Ground state of 6 logarithmic charges on the interval (−1, 3) beside 3 fixed charges

6 classical unit charges move on the interval (−1, 3), with the pair energy −ln|x − x′|. Each also has the energy U(x) = −5 ln|x + 1| − 3 ln|x| − 5 ln|x − 3|, from a charge 5 fixed at −1, a charge 3 fixed at 0 and a charge 5 fixed at 3. Find the lowest energy E₀, and how many charges lie on each side of 0.

Bounds, including the cost of any other n, are rounded outwards (lower ones down, upper ones up). Gaps come from the printed bounds.

With the order fixed, and the number n of charges left of 0, every term is convex, so the energy lies above its tangent plane and a stationary point is that sector's minimum. Following Stieltjes, let y = Π(x − x_i). The force on x_i from the other mobile charges is y″/(2y′), and must equal U′ = −5/(x + 1) − 3/x − 5/(x − 3). So (x³ − 2x² − 3x)y″ + (26x² − 32x − 18)y′ vanishes at all 6 zeros of y, and is a multiple of y. The leading power fixes the factor as 186x + λ, with λ still free.

Moving 186xy to the left leaves a tridiagonal eigenvalue problem for λ:
1 ↦ −186x
x ↦ −160x² − 32x − 18
x² ↦ −132x³ − 68x² − 42x
x³ ↦ −102x⁴ − 108x³ − 72x²
x⁴ ↦ −70x⁵ − 152x⁴ − 108x³
x⁵ ↦ −36x⁶ − 200x⁵ − 150x⁴
x⁶ ↦ −252x⁶ − 198x⁵
The leading minors of λ minus this matrix, by the three-term recursion, are
λ
λ² + 32λ − 3348
λ³ + 100λ² − 7892λ − 227664
λ⁴ + 208λ³ − 6596λ² − 1384128λ + 7231680
λ⁵ + 360λ⁴ + 14004λ³ − 3488320λ² − 116217504λ + 3607161984
λ⁶ + 560λ⁵ + 75504λ⁴ − 2871520λ³ − 744623504λ² − 5102994816λ + 645499756800
λ⁷ + 812λ⁶ + 209496λ⁵ + 13589408λ⁴ − 1568067056λ³ − 167883372864λ² + 187943431680λ + 136954088091648

The last has 7 real roots. Each gives a y with a different n, as isolating its zeros in interval arithmetic shows, so every sector is covered. Σx and E use the unrounded zeros.
λ | Σx | zeros | n | E, at least
−348.126 | −2.67 | −0.776, −0.643, −0.507, −0.372, −0.244, −0.129 | 6 | 21.1338
−259.552 | −0.21 | −0.745, −0.596, −0.444, −0.296, −0.16, 2.031 | 5 | 1.5353
−178.071 | 2.054 | −0.708, −0.537, −0.366, −0.202, 1.663, 2.204 | 4 | −13.6362
−103.537 | 4.124 | −0.66, −0.462, −0.264, 1.347, 1.858, 2.304 | 3 | −24.7822
−35.536 | 6.013 | −0.596, −0.356, 1.067, 1.547, 1.978, 2.372 | 2 | −32.1940
26.937 | 7.748 | −0.498, 0.821, 1.263, 1.677, 2.063, 2.422 | 1 | −36.0692
85.884 | 9.386 | 0.615, 1.01, 1.397, 1.773, 2.129, 2.462 | 0 | −36.445764
Each sector attains its E, so −36.445764 ≤ E₀ ≤ −36.445763, with n = 0. Any other n costs at least 0.37 more. For n = 0, y ≈ x⁶ − 9.386x⁵ + 35.50x⁴ − 69.00x³ + 72.30x² − 38.48x + 8.066.

Cluster bounds, for comparison. Averaging over all subsets of m charges, E is 30/(m(m − 1)) times the mean energy of a subset in the weaker field tU, with t = (m − 1)/5. The same equation gives a subset's minimum. The last column is the gap per pair, relative to the unit coupling.
m | t | best positions | minimum | factor | lower bound | gap
2 | 1/5 | 0.883, 2.239 | −2.99851 | 15 | −44.978 | 57%
3 | 2/5 | 0.757, 1.587, 2.346 | −8.14593 | 5 | −40.730 | 29%
4 | 3/5 | 0.689, 1.29, 1.874, 2.401 | −15.45850 | 5/2 | −38.647 | 15%
5 | 4/5 | 0.646, 1.121, 1.587, 2.03, 2.437 | −24.89959 | 3/2 | −37.350 | 6.0%